When do the charges 4 and −5 bind the state (1,0,1)?

An electron in ℝ³ has H = −½Δ − 4/r_A + 5/r_B in atomic units, with A and B fixed R apart. In ξ = (r_A+r_B)/R and η = (r_B−r_A)/R, that state has axial angular momentum m = 1, one node in ξ and no node in η. We enclose the critical distance R* beyond which its energy E is negative.

Bounds are rounded outwards (lower ones down, upper ones up). Gaps and percentages come from the printed bounds, and the last table's shares are rounded down.

Far apart it is A's n = 3 parabolic state with n₁ = 1 and n₂ = 0, and E ≈ −8/9 + 5/R − 45/(8R²), whose first two terms cancel at R = 5.625. By scaling, a level once bound stays so as R grows. At zero energy, 2r_Ar_B·H splits into X = −∂(ξ²−1)∂ + 1/(ξ²−1) + Rξ and Y = −∂(1−η²)∂ + 1/(1−η²) − 9Rη. The state is bound exactly when X's second eigenvalue α and Y's lowest β have α + β < 0.
Put κ² = 2R and x = κ(ξ−1). Expand in Laguerre functions, f = √x e^(−x/2) Σ cₖLₖ⁽¹⁾(x), whose squared norms go as the binomials C(k+1,1). X is the diagonal κ(2k+2) + κ²/2 + ¼, plus D†D with D = x d/dx + ½, minus 0.5κ/(x+2κ). D†D is a sum of squares, Σ ¼C(k+1,1)[k·cₖ₋₁ − (k+2)cₖ₊₁]². The last term is −1/4 plus more squares, since f²x/(x+2κ) is the minimum of (f−d)² + xd²/(2κ) over a second series d with coefficients dₖ. On series Σ (2l+1)uₗPₗ⁽¹⁾(η) of associated Legendre functions, Y has the form Σ C(l+1,2)[(2l+1)(l²+l−9R)uₗ² + 9R(l+2)(uₗ−uₗ₊₁)²]. Dropping squares lowers every eigenvalue, setting coefficients to zero raises it, and the negative pivots of Gaussian elimination count a form's negative eigenvalues. Forms are shown rounded, but their pivots come from the exact ones.

Take κ = 2.6, so R = 3.38, and drop the squares that reach k ≥ 4 or l ≥ 7. X − 15.4 leaves a tail ≥ 13.9 and
−6.82c₀² − 3.24c₁² + 10.74c₂² + 35.12c₃² + 0.25(2c₁)² + 0.5(c₀ − 3c₂)² + 0.75(2c₁ − 4c₃)² + 0.25(c₀ − d₀)² + 0.5(c₁ − d₁)² + 0.75(c₂ − d₂)² + (c₃ − d₃)² + 0.09615(d₀ − d₁)² + 0.2885(d₁ − d₂)² + 0.5769(d₂ − d₃)²,
with the pivots 0.346 (d₀), −6.25 (c₀), 0.859 (d₁), 0.969 (c₁), 1.49 (d₂), 16.0 (c₂), 1.35 (d₃), 8.75 (c₃), so α ≥ 15.4. Y + 15.4 leaves a tail ≥ 40.9 and this matrix:
l | diagonal | to l+1 | pivot
1 | 52.2 | −91.26 | 52.2
2 | 321 | −365.0 | 161
3 | 1151 | −912.6 | 325
4 | 3186 | −1825 | 627
5 | 7491 | −3194 | 2178
6 | 10560 | – | 5875
With no negative pivot, β ≥ −15.4, so R* ≥ 3.38.

Take κ = 2.7, so R = 3.645, and zero the coefficients with k ≥ 4 or l ≥ 7. X − 17 leaves the form
−7.955c₀² − 5.11c₁² + 8.535c₂² + 32.98c₃² + 0.25(2c₁)² + 0.5(c₀ − 3c₂)² + 0.75(2c₁ − 4c₃)² + (3c₂)² + 1.25(4c₃)² + 0.25(c₀ − d₀)² + 0.5(c₁ − d₁)² + 0.75(c₂ − d₂)² + (c₃ − d₃)² + 0.09259(d₀ − d₁)² + 0.2778(d₁ − d₂)² + 0.5556(d₂ − d₃)² + 0.9259d₃²,
with the pivots 0.343 (d₀), −7.39 (c₀), 0.846 (d₁), −0.906 (c₁), 1.52 (d₂), 22.7 (c₂), 2.28 (d₃), 105 (c₃), so α < 17. Y + 17 leaves this matrix:
l | diagonal | to l+1 | pivot
1 | 57 | −98.42 | 57.0
2 | 345 | −393.7 | 175
3 | 1218 | −984.2 | 333
4 | 3330 | −1968 | 420
5 | 7755 | −3445 | −1464
6 | 16107 | – | 24214
With one negative pivot, β < −17, so R* < 3.645.

With R tuned, longer cuts close in on R*:
Laguerre terms | Legendre terms | R* ≥ | R* < | gap/R* | time
3 | 2 | 1.62 | 6.90 | 153% | 10 ms
3 | 4 | 2.87 | 3.59 | 21% | 10 ms
4 | 6 | 3.419 | 3.452 | 0.96% | 30 ms
6 | 6 | 3.4412 | 3.4472 | 0.17% | 30 ms
9 | 8 | 3.44616 | 3.44631 | 0.0044% | 50 ms
13 | 8 | 3.4462674 | 3.4462743 | 0.00020% | 70 ms
19 | 10 | 3.44627340 | 3.44627341 | 2.9×10⁻⁷% | 0.1 s
The estimate 5.625 was 63% too large.

Past 3.45, separation at E < 0 encloses the energy:
R | E | share of −8/9, at least | large-R series
3.8 | [−0.0346, −0.0345] | 3.8% | 0.0374
4.5 | [−0.105, −0.104] | 11% | −0.0556
5.5 | [−0.196, −0.195] | 21% | −0.166
6.9 | [−0.299, −0.298] | 33% | −0.282
10 | [−0.451, −0.450] | 50% | −0.445
17 | [−0.616, −0.615] | 69% | −0.614